The P–H midpoint density in cis-diphosphene from density matrices under an energy cap

cis-Diphosphene, HPPH, is a chain H–P–P–H with dihedral angle τ (0° is cis), with its middle bond along z, lying in the yz plane when planar. It has P–H = 1.43 Å, P–P = 2.05 Å, ∠HPP = 100° and τ = 0°. Ĥ is the Coulomb Hamiltonian of 8 electrons (24 more are frozen) in 8 orbitals: 6a₁² 6b₂² 7a₁² 2b₁² of Hartree–Fock (RHF) in cc-pVDZ, and the 4 virtual combinations closest to the STO-3G space. Its rounded integrals define a finite-basis problem, not the continuum one. Energies are in mEh, with totals counted from E(RHF) = −682.607 Eh. The Fock levels are 6a₁ −546 (60% on P), 6b₂ −400 (72% on P), 7a₁ −394 (100% on P), 2b₁ −350 (100% on P), 2a₂ 104 (100% on P), 8a₁ 365 (52% on P), 7b₂ 373 (99% on P) and 8b₂ 484 (59% on P). Percentages are uncertified weights of orbitals on sets of like atoms and, below, of vectors in excitations i → a of the RHF determinant (only the largest are listed).

ψ is the lowest of 480 ¹A₁ states (in C₂v), and A is the P–H midpoint density, the density of all electrons halfway between those nuclei, averaged over the 2 such bonds (in a₀⁻³). Operators are projected on these states. Enclose ⟨A⟩ in ψ by semidefinite programs over the 334 elements of the one- and two-electron density matrices, given the electron number N, the spin S and an upper bound U on the energy. Bounds are rounded outwards. Widths are taken from the printed bounds; other table entries, intermediate steps and diagnostics use unrounded values.

The one-electron matrix of A has the rounded eigenvalues 0 (×6), 0.0317, 0.0348, and the frozen electrons add 0.0945. Filling the unrounded ones from either end with 4 pairs gives A₋ = 0.094 ≤ A ≤ A₊ = 0.228. Shell by shell, RHF gives 0.09454 (frozen electrons) + 2×0.01962 (6a₁) + 2×0.00938 (6b₂) + 2×0.00001 (7a₁) ≈ 0.1526. Every state has ⟨O†O⟩ ≥ 0 for O ~ aa (D), a†a† (Q) and a†a (G), and ⟨O†O + OO†⟩ ≥ 0 for aaa (T1) and a†aa (T2). For O ~ a†a that keep its spin and spatial symmetry, the eigenstate ψ also obeys 6 Brillouin equations ⟨[Ĥ, O]⟩ = 0 (B) and, being the lowest, stability, ⟨[O†, [Ĥ, O]]⟩ ≥ 0 (St). So ⟨A⟩ lies between the extremes of A over all density matrices that pass these tests and have ⟨Ĥ⟩ ≤ U; no gap is needed. With U = −60.17, from full CI, verified dual solutions give these intervals, whose widths are in units of 0.000669, the distance from RHF's 0.152560 to the uncertified true 0.151891:
conditions | largest block | seconds | energy ≥ | ⟨A⟩ | width
D and occupations ≤ 2 | 14 | 0.38 | −1651 | [0.094, 0.228] | 200
DQ | 14 | 0.45 | −564 | [0.120, 0.197] | 120
DQG | 20 | 1.1 | −68.0 | [0.145, 0.158] | 19
DQG + B | 20 | 0.97 | −68.0 | [0.1510, 0.1527] | 2.5
DQG + T1 + T2 | 144 | 28 | −60.41 | [0.1508, 0.1530] | 3.3
DQG + T1 + T2 + B | 144 | 26 | −60.41 | [0.15179, 0.15198] | 0.28

B removes 87% of the DQG width. It cannot raise the energy bound, since the relaxed set is closed under orbital rotations. T1 and T2 take the distance from that bound to U from 7.83 to 0.24, for which a square-root law predicts a width of 0.013×√(0.24/7.83) ≈ 0.0023; it is 0.0022. Keeping occupations between 0 and 2, DQG + B gives [0.1499, 0.1533] without D, [0.1500, 0.1531] without Q and [0.128, 0.189] without G.

On states of this N and S, with the squares O†O sorted by O's spin, the DQG certificates read, with rounded multipliers, A − 0.145 ⪰ 0.000376(U − Ĥ) + squares, whose mean in ψ includes 63% from singlet G, 20% from triplet G and 5.4% from triplet D; and 0.158 − A ⪰ 0.000390(U − Ĥ) + squares, whose mean in ψ includes 61% from singlet G, 22% from triplet G and 6.6% from singlet Q. DQG's extreme one-electron density matrices (uncertified) differ most in:
element | of A | at the minimum | in ψ | at the maximum
6a₁–8a₁ | 0.0173 | −0.096 | 0.0003 | 0.107
6b₂–8b₂ | 0.0144 | −0.120 | −0.027 | 0.053
7a₁–8a₁ | 0.0004 | −0.004 | 0.015 | 0.011
6b₂ | 0.0094 | 1.968 | 1.981 | 1.976
The minimum has |⟨[Ĥ, O]⟩| = 180 for the rotation of 6a₁ into 8a₁, and a violated doublet T2 condition, led by a†(2a₂) a(2b₁) a(2a₂). The maximum has |⟨[Ĥ, O]⟩| = 170 for the rotation of 6a₁ into 8a₁, and a violated doublet T2 condition, led by a†(2a₂) a(2a₂) a(2b₁).

Looser caps give these intervals, beside the extremes over genuine states under the same cap:
cap U | all ¹A₁ states (uncertified) | DQG | DQG + B | DQG + B + St
none | – | [0.094, 0.228] | [0.094, 0.227] | [0.103, 0.214]
0 (RHF) | [0.136, 0.169] | [0.134, 0.171] | [0.1467, 0.1561] | [0.1467, 0.1561]
−57.4 (CISD) | [0.1483, 0.1555] | [0.144, 0.159] | [0.1508, 0.1529] | [0.1508, 0.1529]
−60.17 (full CI) | [0.15167, 0.15212] | [0.145, 0.158] | [0.1510, 0.1527] | [0.1510, 0.1527]

Under the RHF and CISD caps, DQG + B gives a narrower interval than perfect knowledge of which density matrices belong to states would. With no cap, B and St leave 83% of DQG's interval, and B alone 99%. The RHF value, 0.1525598, is first excluded by DQG + T1 + T2 + B, and that proves that correlation in this space lowers ⟨A⟩ by 0.00057 to 0.00077 a₀⁻³.